The order of the levels of a hollow Gaussian well

In the continuum in three dimensions, H = −∇² + V(r) (ħ = 1, mass ½), with V(r) = −200r²e^(−r²). A level's label starts with its number of radial nodes plus one. In what order do the lowest levels come, and how short a proof does each step have?

Bounds are rounded outwards (lower ones down, upper ones up), and each staircase's heights away from the curve that it bounds, sometimes with an extra margin. Gaps between levels come from the printed numbers.

At a fixed energy ε, the reduced radial function obeys w″ = Qw, with Q = ℓ(ℓ + 1)/r² + (V − ε). By Sturm's theorem its zeros count the sector's levels below ε, and raising Q can only remove zeros. So a staircase above Q can prove that one level is below ε, and a staircase below Q that the next is above. The table lists consecutive levels from a validated integration, with the running number of states, not counting spin. It then gives the gap to the next level, between the middles of their intervals and relative to the lower one's binding energy, a separating ε, and the fewest steps found for the two staircases, with at most 60 each and round radii.

level | E between | states | gap | ε | steps
1s | −62.10 and −62.09 | 1 | 3.5% | −61 | 29 + 24
1p | −59.91 and −59.90 | 4 | 6.8% | −58 | 18 + 11
1d | −55.83 and −55.82 | 9 | 10% | −53 | 13 + 8
1f | −50.20 and −50.19 | 16 | 14% | −47 | 12 + 6
1g | −43.36 and −43.35 | 25 | 6.2% | −42 | 26 + 54
2s | −40.67 and −40.66 | 26 | 6.6% | – | none found
2p | −37.99 and −37.98 | 29 | 6.4% | – | none found
1h | −35.57 and −35.56 | 40 | 5.9% | – | none found
2d | −33.46 and −33.45 | 45 | – | – | –

Two of these pairs of staircases are written out below. On a step of height ±k², let a be k times its length. Then y = w′/w becomes k(y + k tanh a)/(k + y tanh a) for +k², and k(y − k tan a)/(k + y tan a) for −k². w starts at zero, and the last step adds a zero if it's entered with y < −k. A wall is an infinitely high step, which starts w at zero or ends the count. Each row gives the radius where a step ends, its height (proved in interval arithmetic), a, the new y and the zeros so far. The proof itself uses unrounded a and y.

For 1p < −58, Q = 2/r² + 58 − 200r²e^(−r²), and a staircase above Q must give at least one zero:
r | height | a | y | zeros
0.31 | wall | – | ∞ | 0
0.51 | 61.4 | 1.567 | 8.549 | 0
0.61 | 25.6 | 0.5060 | 6.100 | 0
0.69 | 12.1 | 0.2783 | 4.773 | 0
0.75 | 3.1 | 0.1056 | 3.858 | 0
0.81 | −2.5 | 0.09487 | 3.009 | 0
0.87 | −7 | 0.1587 | 2.187 | 0
0.93 | −10.3 | 0.1926 | 1.378 | 0
1.1 | −12.5 | 0.6010 | −0.8255 | 0
1.15 | −10.9 | 0.1651 | −1.435 | 0
1.2 | −8.8 | 0.1483 | −2.025 | 0
1.25 | −6.2 | 0.1245 | −2.601 | 0
1.3 | −3.1 | 0.08803 | −3.170 | 0
1.35 | 0.2 | 0.02236 | −3.755 | 0
1.45 | 7.6 | 0.2757 | −4.756 | 0
1.55 | 15.4 | 0.3924 | −6.011 | 0
1.75 | 30.1 | 1.097 | −13.09 | 0
∞ | 58.2 | – | k ≈ 7.629 | 1

For 1d > −58, Q = 6/r² + 58 − 200r²e^(−r²), and a staircase below Q must give no zeros:
r | height | a | y | zeros
0.58 | 27.77 | 3.056 | 5.293 | 0
0.69 | 11.45 | 0.3722 | 4.174 | 0
0.77 | 2.57 | 0.1282 | 3.287 | 0
0.84 | −3.19 | 0.1250 | 2.487 | 0
0.91 | −7.12 | 0.1868 | 1.686 | 0
1.2 | −9.8 | 0.9078 | −1.375 | 0
1.3 | −6.07 | 0.2464 | −2.320 | 0
1.4 | −0.82 | 0.09055 | −3.131 | 0
1.5 | 5.84 | 0.2417 | −3.692 | 0
1.75 | 13.23 | 0.9093 | −3.987 | 0
∞ | 31.31 | – | k ≈ 5.596 | 0

For 1d < −53, Q = 6/r² + 53 − 200r²e^(−r²), and a staircase above Q must give at least one zero:
r | height | a | y | zeros
0.4 | wall | – | ∞ | 0
0.59 | 63.3 | 1.512 | 8.770 | 0
0.7 | 21.1 | 0.5053 | 5.773 | 0
0.78 | 5.3 | 0.1842 | 4.251 | 0
0.85 | −3.3 | 0.1272 | 3.093 | 0
0.93 | −8.8 | 0.2373 | 1.897 | 0
1.15 | −12.9 | 0.7902 | −1.128 | 0
1.2 | −11 | 0.1658 | −1.784 | 0
1.3 | −5.8 | 0.2408 | −2.904 | 0
1.4 | 0.9 | 0.09487 | −3.961 | 0
1.5 | 8.3 | 0.2881 | −5.132 | 0
1.65 | 19.5 | 0.6624 | −7.887 | 0
∞ | 53.6 | – | k ≈ 7.321 | 1

For 1f > −53, Q = 12/r² + 53 − 200r²e^(−r²), and a staircase below Q must give no zeros:
r | height | a | y | zeros
0.67 | 22.42 | 3.172 | 4.752 | 0
0.8 | 4.25 | 0.2680 | 3.300 | 0
0.9 | −4.26 | 0.2064 | 2.149 | 0
1.25 | −9.4 | 1.073 | −1.526 | 0
1.35 | −4.83 | 0.2198 | −2.387 | 0
1.45 | 0.67 | 0.08185 | −3.046 | 0
1.6 | 7.34 | 0.4064 | −3.531 | 0
∞ | 18.1 | – | k ≈ 4.254 | 0